Closed-form bounds for a C₂₁H₁₅ radical with four hexagons in the Hubbard model

The molecule is C₂₁H₁₅, with the SMILES [CH2]C(=C)c1c2ccccc2cc2cc3ccccc3cc12. Its 21 carbons, numbered in that order, have one π orbital each, and the 24 bonds are 1–2–3, 4–5–…–21, 2–4, 4–21, 5–10, 12–21 and 14–19. The Hamiltonian is H = −t Σ hᵢⱼ + U Σ nᵢ↑nᵢ↓, where hᵢⱼ = Σσ (c†ᵢσ cⱼσ + h.c.) hops along a bond. Here t = 1 and U = 2, so energies are in units of t.

We bracket E₀, the lowest energy of this finite lattice model with 21 π electrons, from the bond graph and its spectrum. Working figures are rounded, while bounds come from interval arithmetic.

Bounds are rounded outwards (lower ones down, upper ones up), and working figures to the nearest. Gaps and percentages come from the printed bounds, and a percentage after “at least” is rounded down.

The graph is bipartite, with the 11 atoms 1, 3, 4, 6, 8, 10, 12, 14, 16, 18 and 20 on one sublattice and 10 on the other, so by Lieb's theorem the ground state has spin 1/2. Its adjacency matrix A has one zero eigenvalue, and the others are ±x, where y = x² solves y¹⁰ − 24y⁹ + 241y⁸ − … + 50 = 0. So x = 2.5218, 2.2169, 1.8621, 1.7079, 1.3657, 1.2562, 1.1194, 1, 0.7548 and 0.2744. Dropping the repulsion gives E₀ ≥ −2Σx ≥ −28.159.

Langer and Mattis's bound splits H − 10.5 by spin, into two copies of Tσ + 0.5Σsᵢ(nᵢσ − ½), where Tσ is one spin's hopping and sᵢ = 2nᵢ,−σ − 1 = ±1 is conserved. With s the diagonal matrix of those signs, each is at least −½tr√(A² + 0.25 − 0.5(As + sA)). Changing sign on one sublattice reverses only the last term, so by concavity it can be dropped:
E₀ ≥ 10.5 − tr√(A² + 0.25) ≈ 10.5 − 2(2.5709 + 2.2726 + 1.9281 + 1.7796 + 1.4544 + 1.3520 + 1.2260 + 1.1180 + 0.9054 + 0.5703) − 0.5 = −20.3546, and the certified bound is E₀ ≥ −20.355.

Counting closed walks avoids the eigenvalues. From tr A² = 48, Jensen's inequality gives E₀ ≥ 10.5 − 21√(16/7 + 0.25) ≥ −22.941. The graph has 24 bonds, 35 two-bond paths, 50 three-bond paths, eight three-armed stars and four 6-cycles, so tr A⁴ = 2×24 + 4×35 = 188 and tr A⁶ = 2×24 + 12×35 + 6×50 + 12×8 + 12×4 = 912. The Gauss rule with these moments of y = x² has nodes at the roots of 411y² − 2532y + 2108, 0.9924 and 5.1682, with weights 14.4959 and 6.5041. It can only overestimate √(y + 0.25), whose fourth derivative is negative, so E₀ ≥ −20.798, which recovers 83% of the 2.586 that Jensen lost.

For upper bounds, let the two spins fill the negative levels of −A with opposite staggered potentials ±Δ. At Δ = 0.3, with ω = √(x² + Δ²), each eigenvalue ±x contributes −x²/ω to the hopping energy and Δ/ω to the total staggered moment.

x | eigenvalues | ω | x²/ω | Δ/ω
2.5218 | 2 | 2.540 | 2.504 | 0.118
2.2169 | 2 | 2.237 | 2.197 | 0.134
1.8621 | 2 | 1.886 | 1.839 | 0.159
1.7079 | 2 | 1.734 | 1.682 | 0.173
1.3657 | 2 | 1.398 | 1.334 | 0.215
1.2562 | 2 | 1.292 | 1.221 | 0.232
1.1194 | 2 | 1.159 | 1.081 | 0.259
1.0000 | 2 | 1.044 | 0.958 | 0.287
0.7548 | 2 | 0.812 | 0.702 | 0.369
0.2744 | 2 | 0.407 | 0.185 | 0.737
0.0000 | 1 | 0.300 | 0.000 | 1.000

The hopping energy is −27.406, and the moment per atom is m = 0.3031. Each atom's double occupancy is (1 − mᵢ²)/4, and uneven moments only lower the total, so this spin-density wave's repulsion is at most 10.5(1 − m²) ≈ 9.535, and E₀ ≤ −17.871. A self-consistent unrestricted determinant reaches −18.068, with |n↑ − n↓| = 0.71 (1, 3), 0.38 (11), 0.34 (13), 0.32 (20), 0.31 (4), 0.28 (2), 0.21 (9), 0.20 (6, 15, 18), 0.18 (7, 8), 0.17 (16, 17), 0.16 (5, 21), 0.15 (10, 12) and 0.14 (14, 19) on the atoms in brackets.

A product of singlets puts the six-electron ground state on the hexagons {4, 5, 10, 11, 12, 21} and {14, 15, 16, 17, 18, 19} (at most −5.4094 each) and the two-electron one on 2–3, 6–7 and 8–9 (1 − √5 = −1.2361 each), and leaves one electron on each of atoms 1, 13 and 20. The other nine bonds average to zero, so E₀ ≤ −14.527.

With the unrestricted determinant, −20.355 ≤ E₀ ≤ −18.068, a gap of 13% of that state's binding energy from separate atoms. A matrix-product state of bond dimension 200 reaches −19.303, so at least 54% of that gap is on the upper side. The ground state is also a trial state at any other U′, with energy E₀ + (U′ − 2)D, where D = Σ⟨nᵢ↑nᵢ↓⟩. Langer and Mattis's bound is −25.818 at U′ = 0.5 and −15.483 at U′ = 4, so (−15.483 + 19.303)/2 ≤ D ≤ (−19.303 + 25.818)/1.5. The mean double occupancy D/21 therefore lies between 0.090 and 0.207.